The least nuclear charge that holds five bosons, one of charge −3, three of charge −4 and one of charge −6

In the continuum, bosons of unit mass, one of charge −3, three of charge −4 and one of charge −6, surround a fixed charge Z: H = Σ (pᵢ²/2 − Zqᵢ/rᵢ) + Σ qᵢqⱼ/rᵢⱼ, with qᵢ their charges' magnitudes. Bound Z*, the infimum of the Z at which the bottom E of its spectrum is an eigenvalue.

Bounds are rounded outwards (lower ones down, upper ones up). Gaps come from the printed bounds.

1. Lieb's argument. Let ψ be a normalizable ground state, and take the inner product of (H − E)ψ = 0 with rᵢψ, the weight being cut off far away if need be. The Hamiltonian without particle i is at least E, and the kinetic term is positive, as rp² + p²r > 0 by Hardy's inequality. So Σⱼ qᵢqⱼ⟨rᵢ/rᵢⱼ⟩ < Zqᵢ. Summed over any group, with rᵢ + rⱼ ≥ rᵢⱼ, this gives (Σq)² − Σq² < 2ZΣq. Taking in more and more of the particles:
Charges −4 and −6: Z > (18² − (3·16 + 36))/36 = 20/3 ≥ 6.66
All particles: Z > (21² − (9 + 3·16 + 36))/42 = 58/7 ≥ 8.28

2. Adding the last particle. Multiply a lowest state of the others by e^(−ζr), whose normalized density has a potential nowhere above ζ. Symmetry needn't be imposed, as the lowest energy is always bosonic. The energy changes by at most ζ²/2 − 3(Z − 18)ζ for a charge −3, ζ²/2 − 4(Z − 17)ζ for a charge −4 and ζ²/2 − 6(Z − 15)ζ for a charge −6. For Z > 18 each can be negative, so E lies below every threshold, and is an eigenvalue by the HVZ theorem.

Result: 8.28 ≤ Z* ≤ 18. Relative to the charge that makes it neutral, 21, the gaps are 54.0% (charges −4 and −6) and 46.3% (all particles).

At Z = 22, the best ζ in step 2 shows that removal costs I ≥ 12²/2 for a charge −3, 20²/2 for a charge −4 and 42²/2 for a charge −6. The Hamiltonian without particle i is then at least E + Iᵢ, and step 1 sharpens to Σ Iᵢ⟨rᵢ⟩ < ZΣq − Σ qᵢqⱼ, over pairs. That gives 72⟨r⟩₃ + 600⟨r⟩₄ + 882⟨r⟩₆ < 22·21 − 174 = 288, where the subscript is q. So the mean radii are below 4, 0.48 and 0.327.

Second case. Bosons of unit mass, two of charge −3, two of charge −4 and four of charge −6, surround a fixed charge Z: H = Σ (pᵢ²/2 − Zqᵢ/rᵢ) + Σ qᵢqⱼ/rᵢⱼ, with qᵢ their charges' magnitudes.

1. Lieb's argument.
Charge −6: Z > (24² − 4·36)/48 = 9
Charges −4 and −6: Z > (32² − (2·16 + 4·36))/64 = 13.25
All particles: Z > (38² − (2·9 + 2·16 + 4·36))/76 = 625/38 ≥ 16.44

2. Adding the last particle. The energy changes by at most ζ²/2 − 3(Z − 35)ζ for a charge −3, ζ²/2 − 4(Z − 34)ζ for a charge −4 and ζ²/2 − 6(Z − 32)ζ for a charge −6. For Z > 35 each can be negative, so E lies below every threshold, and is an eigenvalue by the HVZ theorem.

Result: 16.44 ≤ Z* ≤ 35. Relative to the charge that makes it neutral, 38, the gaps are 68.4% (charge −6), 57.2% (charges −4 and −6) and 48.8% (all particles).

At Z = 39, the best ζ in step 2 shows that removal costs I ≥ 12²/2 for a charge −3, 20²/2 for a charge −4 and 42²/2 for a charge −6. That gives 144⟨r⟩₃ + 400⟨r⟩₄ + 3528⟨r⟩₆ < 39·38 − 625 = 857, where the subscript is q. So the mean radii are below 5.96, 2.15 and 0.243.

Third case. Bosons of unit mass, two of charge −3, six of charge −4 and three of charge −6, surround a fixed charge Z: H = Σ (pᵢ²/2 − Zqᵢ/rᵢ) + Σ qᵢqⱼ/rᵢⱼ, with qᵢ their charges' magnitudes.

1. Lieb's argument.
Charge −6: Z > (18² − 3·36)/36 = 6
Charges −4 and −6: Z > (42² − (6·16 + 3·36))/84 = 130/7 ≥ 18.57
All particles: Z > (48² − (2·9 + 6·16 + 3·36))/96 = 347/16 ≥ 21.68

2. Adding the last particle. The energy changes by at most ζ²/2 − 3(Z − 45)ζ for a charge −3, ζ²/2 − 4(Z − 44)ζ for a charge −4 and ζ²/2 − 6(Z − 42)ζ for a charge −6. For Z > 45 each can be negative, so E lies below every threshold, and is an eigenvalue by the HVZ theorem.

Result: 21.68 ≤ Z* ≤ 45. Relative to the charge that makes it neutral, 48, the gaps are 81.25% (charge −6), 55.1% (charges −4 and −6) and 48.6% (all particles).

At Z = 49, the best ζ in step 2 shows that removal costs I ≥ 12²/2 for a charge −3, 20²/2 for a charge −4 and 42²/2 for a charge −6. That gives 144⟨r⟩₃ + 1200⟨r⟩₄ + 2646⟨r⟩₆ < 49·48 − 1041 = 1311, where the subscript is q. So the mean radii are below 9.11, 1.10 and 0.496.